Ground state of 26 particles with the Coulomb repulsion 1/r on a cone

26 identical classical particles lie on the cone z = 4ρ, ρ ≤ 1 (ρ is the distance from the z axis). Each of the 325 pairs adds v = 1/r, with r the straight-line distance. Enclose the lowest energy E₀ over all configurations.

Bounds are rounded outwards (lower ones down, upper ones up). Gaps come from the printed bounds, and shares of the gap are rounded so that they add up.

The tangent in r² at r = 3.06 gives v ≥ 0.49019 − 0.017451r² (rounded outwards). All points lie in a ball of squared radius 289/64, so Σ_pairs r² ≤ 3052.5625, and E₀ ≥ 106. A regular 26-gon at ρ = 1 has the distances 0.241, 0.479, 0.709, 0.929, 1.136, 1.326, 1.497, 1.646, 1.771, 1.87, 1.942, 1.985, 2. Unrounded, they give v = 4.15, 2.09, 1.41, 1.08, 0.880, 0.754, 0.668, 0.608, 0.565, 0.535, 0.515, 0.504, 0.500, so E₀ ≤ 365.

The best of 600 numerical descents (point group Cs), with its particles grouped by place on the meridian, and with distances and energies from the unrounded positions:
particles | ρ | z | azimuths φ (°) | nearest r | Σv within
1 | 0 | 0 | – | 0.321 | 0
1 | 0.078 | 0.311 | 344 | 0.321 | 0
1 | 0.165 | 0.661 | 164 | 0.426 | 0
1 | 0.235 | 0.94 | 344 | 0.488 | 0
2 | 0.345 | 1.38 | 97 231 | 0.637 | 1.570
1 | 0.453 | 1.812 | 344 | 0.794 | 0
1 | 0.531 | 2.125 | 164 | 0.841 | 0
2 | 0.57 | 2.28 | 67 261 | 0.827 | 0.884
1 | 0.727 | 2.906 | 344 | 0.894 | 0
4 | 0.77 to 0.79 | 3.07 to 3.17 | 52 127 200 276 | 0.88 to 0.91 | 5.188
11 | 1 | 4 | 0 32 66 99 131 164 196 229 262 295 328 | 0.55 to 0.56 | 48.579
Pairs between rows add 155.371. The total, verified and rounded up, gives E₀ ≤ 211.60.

Let K(x, x′) = Σ_m K_m(s, s′) cos m(φ − φ′), s being the place on the meridian. If each K_m is a positive semidefinite form in a few functions of s, then Σ_ij K, with i = j included, is a sum of squares. Subtracting it and sharing the one-body terms among the pairs gives E₀ ≥ 325 min [v − 2K(x, x′) + W(x) + W(x′)] with W = −K(x, x)/25. With functions adapted to the trial configuration above, a semidefinite program picks K at sampled positions, and the minimum is then bounded rigorously on small cells that cover all positions. Its dual, the relaxed optimum, is a pair distribution that no configuration need have. The table gives its (uncertified) particle count and mean z in zones cut midway between the rows above, omitting zones with under 0.01 and merging neighbours whose means nearly coincide. Gaps are relative to 26a|v′(a)| = 46.1, with a = 0.564 the median nearest distance.
functions for m = 0, 1, … | relaxed optimum | lower bound | gap | seconds
7 3 1 | 2.79 at ≈0, 0.01 at 0.29, 0.5 at 0.62, 2.45 at 1.08, 0.52 at 1.26, 0.54 at 1.74, 1.13 at 2.18, 2.1 at 2.36, 1.3 at 2.73, 0.16 at 3.22, 14.5 at 3.97 | 189.8 | 47% | 6.2
8 5 3 2 1 | 2.79 at ≈0, 0.62 at 0.6, 2.2 at 0.99, 0.65 at 1.29, 1.21 at 1.79, 1.16 at 2.04, 1.37 at 2.34, 2.12 at 2.79, 1.52 at 3.24, 12.36 at 3.99 | 201.1 | 23% | 8.5
11 8 6 4 3 2 1 | 1.73 at ≈0, 0.17 at 0.36, 1.84 at 0.62, 0.35 at 1.04, 2.04 at 1.34, 1.31 at 1.84, 0.93 at 2.12, 1.68 at 2.38, 2.03 at 2.91, 2.06 at 3.11, 11.86 at 3.99 | 208.38 | 7.0% | 8.7
13 12 11 9 7 5 4 2 1 1 | 1.42 at ≈0, 1.19 at 0.45, 0.65 at 0.64, 1.2 at 1.06, 1.18 at 1.32, 1.89 at 1.77, 0.59 at 2.13, 2.19 at 2.38, 0.91 at 2.88, 3.51 at 3.12, 11.27 at 3.99 | 210.13 | 3.2% | 36
13 12 12 11 10 8 6 5 3 2 1 1 | 1.41 at ≈0, 1.19 at 0.45, 0.62 at 0.63, 1.24 at 1.05, 1.17 at 1.32, 1.85 at 1.76, 0.6 at 2.13, 2.21 at 2.37, 0.7 at 2.85, 3.78 at 3.11, 11.23 at 3.99 | 210.20 | 3.0% | 30

A harmonic costs nothing on a thin ring where its own sum vanishes. On the trial's largest row, the unrounded angles give Σ_ij cos m(φ − φ′) = 3×10⁻⁷, 0.005, 0.003, 0.0003, 0.002, 0.003, 0.0005, 0.02, 0.09, 0.0002, 120.63 for m = 1 to 11. Of the best kernel's gap of 1.40 (with shares from unrounded values), 15% is the trial's Σ_ij K, led by m = 0 (14%). Passing from sampled positions to whole cells loses 59%, and the rest is pairs above the minimum.

The number n of particles with z < 3.625 is 15 in the trial and 14.77 in the best kernel's relaxed optimum. Once n is fixed, pairs with two, one or no particles there can have separate minima. For n = 15 a new kernel gives 105 × 0.65398 + 165 × 0.64672 + 55 × 0.64145 ≥ 210.65. One more kernel is made for n = 0 to 14 together and one for n = 16 to 26 together (98 s in all), and each n takes the best bound from any kernel, the earlier ones included:
n | E, at least
0 to 12 | 211.93
13 | 211.38
14 | 210.82
15 | 210.65
16 | 211.08
17 | 211.71
18 to 26 | 212.34
Bounds above 211.60 rule out all but n = 13 to 16 for a ground state. In all, 210.65 ≤ E₀ ≤ 211.60, a gap of 2.1% against the tangent's 229%.